The ground-state spin of spins 1/2 on a pair of 7-rings joined through a linking site

All 15 sites have spin s = 1/2. H = Σ J Sᵢ·Sⱼ over 16 bonds:
J = 4 on 2–3, 6–7, 9–10, 13–14
J = 3 on 1–2, 1–7, 8–9, 8–14
J = 1 on 1–15, 3–4, 4–5, 5–6, 8–15, 10–11, 11–12, 12–13
Without diagonalizing, which total spin from 1/2 to 15/2 has the least energy E(S)? M is the total Sᶻ.

Bounds are rounded outwards (lower ones down, upper ones up). Differences and the percentage come from the printed bounds.

Lieb–Mattis fails on the loop 1–2–3–4–5–6–7–1, with its 7 antiferromagnetic bonds. A best collinear state turns 2, 4, 7, 9, 11, 14, 15 down and frustrates 5–6, 12–13, for an energy −9 + 2×0.5 = −8 and |M| = 1/2. Others tie with it at |M| = 3/2. A matrix-product state certifies E(1/2) ≤ −16.401. Any sector with a lower bound above that is out.

Split H − 3M into solvable pieces, whose minima add up to a lower bound. S(A) sums the spins on the sites A, and a ⊗ b → c gives the sizes of two spins and of their sum. M′ is a piece's own M:
  S₁·S₂ − M′ is least at 1/2 ⊗ 1/2 → 0: −0.75 − 1×0 = −0.75; likewise S₁·S₇, S₈·S₉ and S₈·S₁₄
  S₁·S₁₅ − M′ is least at 1/2 ⊗ 1/2 → 0: −0.75 − 1×0 = −0.75; likewise S₈·S₁₅
  2 S₂·S₃ − 2M′ is least at 1/2 ⊗ 1/2 → 0: 2×(−0.75) − 2×0 = −1.5; likewise S₆·S₇, S₉·S₁₀ and S₁₃·S₁₄
  S₃·S₄ − M′ is least at 1/2 ⊗ 1/2 → 0: −0.75 − 1×0 = −0.75; likewise S₅·S₆, S₁₀·S₁₁ and S₁₂·S₁₃
  S₄·S₅ − M′ is least at 1/2 ⊗ 1/2 → 0: −0.75 − 1×0 = −0.75; likewise S₁₁·S₁₂
  2 S₂·S(1,3) is least at 1/2 ⊗ 1 → 1/2: 2×(−1) = −2; likewise S₇·S(1,6), S₉·S(8,10) and S₁₄·S(8,13)
Bonds in several pieces get their full J: 2 + 1 = 3 on 1–2; 2×2 = 4 on 2–3 (and bonds equivalent by symmetry). The pieces' fields total 3×1 = 3 on 1, 8; 2 + 1 = 3 on 2, 3, 6, 7, 9, 10, 13, 14; 2×1 = 2 on 4, 5, 11, 12, 15. The field missing on single spins costs at most 5×1×(1/2) = 2.5. The sum is −4×0.75 − 2×0.75 − 4×1.5 − 4×0.75 − 2×0.75 − 4×2 − 2.5 = −25.5, so at M = S, E(S) ≥ −25.5 + 3S. That reaches −16.401 at S ≈ 3.03, and excludes S ≥ 7/2.

A moment bound minimizes ⟨H⟩ requiring only ⟨O†O⟩ ≥ 0 for spin polynomials O of a given degree (at degree 3, scalars and vectors on connected sites), and that S² acts as S(S+1) in the moments used. Optimality adds two facts about a sector's lowest state: ⟨[H, Sᵢ·Sⱼ×Sₖ]⟩ = 0, and ⟨[O, [H, O]]⟩ ≥ 0 for O = Σ c Sᵢ·Sⱼ. Certified bounds on E(S) (costs are for S = 1/2), with a dash where one wasn't run:
S | multiplets | degree 1 (26 moments, <0.1 s) ≥ | degree 2 (686, 1 s) ≥ | + optimality (686, 2 s) ≥ | + degree 3 (967, 2 s) ≥ | trial ≤
1/2 | 1430 | −25.272 | −16.433 | −16.416 | −16.404 | −16.401
3/2 | 2002 | −24.757 | −15.574 | −15.538 | −15.455 | −15.373
5/2 | 1638 | −23.755 | −14.428 | – | – | –
The spins not listed are already excluded.

Degree 1 removes none; degree 2 removes S = 3/2 and 5/2. E(1/2) is enclosed to 0.003 (0.018% of 16.401). So the ground state has S = 1/2. The lowest level of another spin lies between −15.455 + 16.401 = 0.946 and −15.373 + 16.404 = 1.031 higher.

Uncertified, symmetrized ⟨Sᵢ·Sⱼ⟩ at S = 1/2 in the last relaxation (trial state in brackets), for one bond of each symmetry class: −0.29 (−0.29) on 1–2, −0.40 (−0.40) on 1–15, −0.65 (−0.65) on 2–3, −0.08 (−0.08) on 3–4, −0.73 (−0.73) on 4–5.